Band bottom of a hexagonal array of antidots with space group P6̄2m

A particle in the infinite continuum has H = −∇²/(4π²) + V. The cell is spanned by two unit vectors 120° apart and a perpendicular one of length 0.8. With centres in fractional coordinates, V = 8 in balls of radius 0.21 centred at (0, 0.4, 0), (0.4, 0, 0) and (0.6, 0.6, 0); and V = 0 elsewhere. Bound its least energy E₀.

Bounds are rounded outwards (lower ones down, upper ones up), and each term in a sum's upper bound is rounded up. Percentage widths come from the printed numbers.

The balls fill f = 3×(4π/3)×0.21³/(0.8×√3/2) ≈ 0.16798 of the cell. So ⟨V⟩ ≈ 1.3438, its variance is σ² ≈ 8.945, and 0 ≤ E₀ ≤ 1.344. Wave vectors are listed in the reciprocal basis, so exp(2πi G·r) is periodic for integers G = (h, j, l), and |G|² = (4/3)[h² + hj + j² + 1.171875l²]. The ground state is periodic, and every wave but the constant has kinetic energy t = |G|² ≥ 4/3. Temple's bound fails, since 4/3 doesn't exceed ⟨V⟩. Capping all those t at 4/3 lowers H to 4/3 + V minus 4/3 times the projector on the constant. So E is a lower bound if 4/3 + V − E is positive, with harmonic mean at least 4/3. At E = 0.196 that mean is 1/(0.16798/(4/3 + 7.804) + 0.83202/(4/3 − 0.196)) ≈ 1.3334.

The Fourier coefficients are V(G) = V f F S, where F = 3(sin x − x cos x)/x³ at x = 2π|G| × radius, and S is the mean of exp(−2πi G·r) over the centres. Let w sum |V(G)|² over a set of equivalent G, so that by Parseval the w total σ². Off the constant, H ≥ t, so by the Schur complement any E below 4/3 with Σ w/(t − E) ≤ ⟨V⟩ − E is a lower bound. Try E = −0.745, with F and w calculated from unrounded values:

G | count | t | x | F | S | w | w/(t + 0.745) ≤
(1, 0, 0) | 6 | 4/3 | 1.52 | 0.786 | −0.206 | 0.2843 | 0.1368
(0, 0, 1) | 2 | 1.5625 | 1.65 | 0.753 | 1 | 2.0484 | 0.8878
(1, 0, 1) | 12 | 139/48 | 2.25 | 0.579 | −0.206 | 0.308 | 0.0846
(1, 1, 0) | 6 | 4 | 2.64 | 0.456 | −0.436 − 0.709i | 1.5621 | 0.3293
(2, 0, 0) | 6 | 16/3 | 3.05 | 0.332 | 0.539 | 0.347 | 0.0571
(1, 1, 1) | 12 | 5.5625 | 3.11 | 0.313 | −0.436 − 0.709i | 1.4672 | 0.2327
(0, 0, 2) | 2 | 6.25 | 3.30 | 0.259 | 1 | 0.2427 | 0.0347
(2, 0, 1) | 12 | 331/48 | 3.46 | 0.214 | 0.539 | 0.2887 | 0.0378

The remaining 2.3966, or 27% of σ², has t ≥ 91/12 and adds at most 0.2878. The total, 2.0886, is under ⟨V⟩ − E ≥ 2.0888, so E₀ ≥ −0.745, which is worse than 0.196, and even than min V.

Now keep all waves below t = Λ, and write [g] for a function's matrix in them. Schur's bound subtracts ([V²] − [V]²)/(Λ − E) from [V]. Capping the kinetic energy at Λ replaces [V] by [1/(Λ + V − E)]⁻¹ − Λ + E, since a positive g is at least [1/g]⁻¹. Either way, E is a lower bound if t plus that matrix has no eigenvalue below E.

waves | Λ | Ritz (upper) | Schur | capped | width/(⟨V⟩ − E₀) | time
1 | 4/3 | 1.35 | −1.66 | 0.19 | 128% | 4 ms
21 | 4 | 0.55 | −0.18 | 0.35 | 22% | 7 ms
47 | 6.90 | 0.453 | 0.318 | 0.388 | 7.1% | 11 ms
149 | 14.1 | 0.448 | 0.396 | 0.412 | 4.0% | 95 ms
393 | 26.9 | 0.436 | 0.421 | 0.424 | 1.3% | 0.9 s
977 | 148/3 | 0.4341 | 0.4284 | 0.4288 | 0.58% | 8.3 s

So 0.4288 ≤ E₀ ≤ 0.4341. The table's percentages take ⟨V⟩ − E₀ as 0.9097. From 149 waves on, the width falls about as Λ^−1.5. The Ritz state has kinetic energy 0.29, and 1.7% of its weight in the balls, which fill 17%.

Second-order perturbation theory has Σw/t ≈ 0.2132 + 1.3110 + 0.1064 + 0.3905 + 0.0651 + 0.2638 + 0.0388 + 0.0419, plus at most 0.3161. Its energy, in [−1.403, −1.086], is provably too low.

At other strengths:

V scaled by | ⟨V⟩ | capped, one wave | E₀ from 393 waves
−1 | −1.344 | −6.926 | [−4.787, −4.713]
0.25 | 0.336 | 0.140 | [0.2220, 0.2240]
1 | 1.344 | 0.196 | [0.424, 0.436]
4 | 5.375 | 0.216 | [0.556, 0.603]